A donor in a flat parabolic dot and a perpendicular magnetic field

The confinement has ω_x = 0.1 and ω_y = 0.5, and B = 1 lies along z. In effective atomic units and without spin, H = ½(p + A)² + 0.005x² + 0.125y² − 1/r, with A = (−(5/6)y, (1/6)x). Enclose E, the lowest level with even parity under (x, y) → (−x, −y), in the 2D continuum.

Bounds, including intermediate ones, are rounded outwards (lower ones down, upper ones up). Gaps and percentages come from the printed numbers.

Expanded, H = H₀ − 1/r with H₀ = ½p² + (17/900)x² + (17/36)y² + (1/6)x p_y − (5/6)y p_x. Its normal modes have Ω⁴ − 1.26Ω² + 0.0025 = 0, or Ω = 0.044579 and 1.1216. So its spectrum in the sector starts at E₀ ≈ 0.5831.

By the diamagnetic inequality, 0.497(p + A)² − 1/r ≥ −2/0.994. The rest of H is at least 0.023, so E ≥ −1.990. Giving 0.125p² to the attraction puts its level n = 1/2 at −2/0.25. Then H₀ − 0.125p² has Ω⁴ − (913/900)Ω² + 7.716e-6 = 0, or Ω = 0.002758 and 1.007, so it's at least 0.504. Together, E ≥ −7.496. From above, the trial function e^(−λr) with n, m = 1/2, 0 has ⟨H⟩ = 0.5λ² − 2λ + (221/600)/λ², and λ = 2.1 gives E ≤ −1.911.

To prove E ≥ ε, show that H − ε has no negative eigenvalue. For a share t of the kinetic energy, write H − ε = [t(p² + λ²)/2 − 1/r] + W. The bracket is diagonal in the Sturmians, which are Coulomb functions with the common exponent λ and ⟨1/r⟩ = 1. Its entries are tλn − 1, with n = radial nodes + |m| + ½, so only the first few are negative. If W ≥ 0, then W ≥ WP(PWP)⁻¹PW for any projector P (Aronszajn), and with P on a few Sturmians that leaves a finite matrix. For one function φ, with w = ⟨s, Wφ⟩ on each Sturmian s, the determinant changes sign, so that one negative eigenvalue is lifted, if ⟨φ, Wφ⟩ + Σw²/(tλn − 1) < 0. Sturmians left out of a table have w = 0.

Take t = 0.25, λ = 5 and ε = −2.63. Then H₀ − 0.125p² has Ω⁴ − (913/900)Ω² + 7.716e-6 = 0, or Ω = 0.0027579 and 1.0072, so it's at least 0.50497. That is at least ε + tλ²/2 = 0.495, so W ≥ 0. For the single Sturmian φ with n, m = 1/2, 0,
  Wφ = [1.875/r − 9.87 + (17/900)x² + (17/36)y² + (1/6)x p_y − (5/6)y p_x]φ.
The table has each operator's element between s and φ at λ = 1. By scaling, w is their sum with the weights −9.87/5 = −1.974, (17/900)/5³ ≈ 1.5111e-4, (17/36)/5³ ≈ 0.0037778, (1/6)/5 ≈ 0.033333 and (−5/6)/5 ≈ −0.16667, plus 1.875 for s = φ.
s (n, m) | overlap | x² | y² | x p_y | y p_x | w | tλn − 1 | w²/(tλn − 1)
1/2, 0 | 1/2 | 3/8 | 3/8 | 0 | 0 | 0.8895 | −0.375 | −2.110
3/2, 0 | −1/2 | −9/8 | −9/8 | 0 | 0 | 0.9826 | 0.875 | 1.103
5/2, 0 | 0 | 9/8 | 9/8 | 0 | 0 | 0.004420 | 2.125 | 9.2e-6
5/2, 2 | 0 | 5√6/16 | −5√6/16 | √6/8 | √6/8 | −0.04360 | 2.125 | 8.9e-4
5/2, −2 | 0 | 5√6/16 | −5√6/16 | −√6/8 | −√6/8 | 0.03805 | 2.125 | 6.8e-4
7/2, 0 | 0 | −3/8 | −3/8 | 0 | 0 | −0.001473 | 3.375 | 6.4e-7
7/2, 2 | 0 | −√30/16 | √30/16 | 0 | 0 | 0.001242 | 3.375 | 4.6e-7
7/2, −2 | 0 | −√30/16 | √30/16 | 0 | 0 | 0.001242 | 3.375 | 4.6e-7
The last column and ⟨φ, Wφ⟩ = 0.8895 add up to −0.12 < 0. That lifts the bracket's only negative entry, so E ≥ −2.63.

A mixture φ = Σ c·s does better, at t = 0.19, λ = 5 and ε = −2. Then H₀ − 0.095p² has Ω⁴ − 1.07338Ω² + 1.99123e-4 = 0, or Ω = 0.0136214 and 1.03595, so it's at least 0.52478. That covers ε + tλ²/2 = 0.375. With ⟨X⟩ for ⟨s, Xφ⟩ at λ = 5,
  w = ⟨s, Wφ⟩ = 4.05·n·c − 10.5⟨1⟩ + (17/900)⟨x²⟩ + (17/36)⟨y²⟩ + (1/6)⟨x p_y⟩ − (5/6)⟨y p_x⟩.
s (n, m) | c | ⟨1⟩ | ⟨x²⟩ | ⟨y²⟩ | ⟨x p_y⟩ | ⟨y p_x⟩ | w | tλn − 1 | w²/(tλn − 1)
1/2, 0 | 15 | 2.0000 | 0.099000 | 0.099000 | 0 | 0 | 9.4236 | −0.525 | −169.15
3/2, 0 | −5 | −3.2000 | −0.39300 | −0.39300 | 0 | 0 | 3.0320 | 0.425 | 21.631
5/2, 0 | 1 | 1.5000 | 0.61500 | 0.61500 | 0 | 0 | −5.3230 | 1.375 | 20.607
5/2, 2 | 0 | 0 | 0.30619 | −0.30619 | 1.5309 | 1.5309 | −1.1594 | 1.375 | 0.978
5/2, −2 | 0 | 0 | 0.306186 | −0.306186 | −1.53093 | −1.53093 | 0.88182 | 1.375 | 0.566
7/2, 0 | 0 | −0.30000 | −0.47700 | −0.47700 | 0 | 0 | 2.9157 | 2.325 | 3.6565
7/2, 2 | 0 | 0 | −0.30125 | 0.30125 | −0.95851 | −0.95851 | 0.77557 | 2.325 | 0.259
7/2, −2 | 0 | 0 | −0.30125 | 0.30125 | 0.95851 | 0.95851 | −0.50244 | 2.325 | 0.109
9/2, 0 | 0 | 0 | 0.18600 | 0.18600 | 0 | 0 | 0.091347 | 3.275 | 0.00255
9/2, 2 | 0 | 0 | 0.12807 | −0.12807 | 0.23717 | 0.23717 | −0.21617 | 3.275 | 0.0143
9/2, −2 | 0 | 0 | 0.12807 | −0.12807 | −0.23717 | −0.23717 | 0.10005 | 3.275 | 0.00306
11/2, 0 | 0 | 0 | −0.030000 | −0.030000 | 0 | 0 | −0.014733 | 4.225 | 5.14e-5
11/2, 2 | 0 | 0 | −0.021737 | 0.021737 | 0 | 0 | 0.0098541 | 4.225 | 2.30e-5
11/2, −2 | 0 | 0 | −0.021737 | 0.021737 | 0 | 0 | 0.0098541 | 4.225 | 2.30e-5
Here Σ cw = 120.9 and the last column sums to −121.3. Their total is negative, so E ≥ −2.

Now P takes all Sturmians with n ≤ N. The upper bound is Rayleigh–Ritz's in the same shells, with its own λ, and both are checked in interval arithmetic.
N | functions | λ | t | lower | upper | gap/binding | seconds, given λ
1/2 | 1 | 5 | 0.25 | −2.63 | −1.911 | 0.29 | 0.02
3/2 | 2 | 4.5 | 0.248 | −2.009 | −1.914 | 0.038 | 0.04
5/2 | 5 | 2.3 | 0.25 | −1.9387 | −1.93249 | 0.0025 | 0.03
9/2 | 13 | 3 | 0.25 | −1.93355 | −1.933280 | 1.1e-4 | 0.03
13/2 | 25 | 3 | 0.25 | −1.9333243 | −1.9333144 | 3.9e-6 | 0.03
19/2 | 50 | 4 | 0.25 | −1.93331629 | −1.93331612 | 6.8e-8 | 0.04
With E₀ ≈ 0.583095189, the binding energy obeys 2.51641130 ≤ E₀ − E ≤ 2.51641148, and relative gaps use its lower end. The earlier lower bounds fall short of the best upper one by 2.3% (diamagnetic inequality), 221% (shared kinetic energy), 28% (one-function projection) and 2.6% (mixture). For a host like InP (mass 0.08, permittivity 12.5) the energy unit is 13.9 meV, so this level lies about 35.0 meV below E₀ at 9.63 T.

Perturbation theory from −2 adds 0.09208 at first order, and −0.009363 (|m| = 0) and −0.02510 (|m| = 2) at second order. Its total, −1.94238, is below the best lower bound by 0.36% of the binding energy.

The best Ritz function's moments (uncertified), with the first trial's in brackets, are ⟨1/r⟩ ≈ 4.12 (4.20), ⟨x²⟩ ≈ 0.170 (0.170), ⟨y²⟩ ≈ 0.164 (0.170) and ⟨L_z⟩ ≈ 0.00198 (0). The weights of abs(m) = 0, 2 and 4 are 0.9956, 0.0043 and 4.2e-5.

Other levels, bounded the same way:
sector | level | lower | upper | level − E ≥ | ≤
odd m | 1 | −0.0619 | −0.0618 | 1.8714 | 1.8716

The sector's lowest level of H + gy² is concave in g, and its slope is the mean ⟨y²⟩. So the chords between lower bounds at ±g and E ≤ −1.93331612 enclose that mean.
g | lower at g | lower at −g | mean ≥ | ≤
0.002 | −1.93298884 | −1.93364399 | 0.16364 | 0.16394
0.0001 | −1.93329992 | −1.93333267 | 0.1620 | 0.1655
0.00002 | −1.93331302 | −1.93331957 | 0.155 | 0.173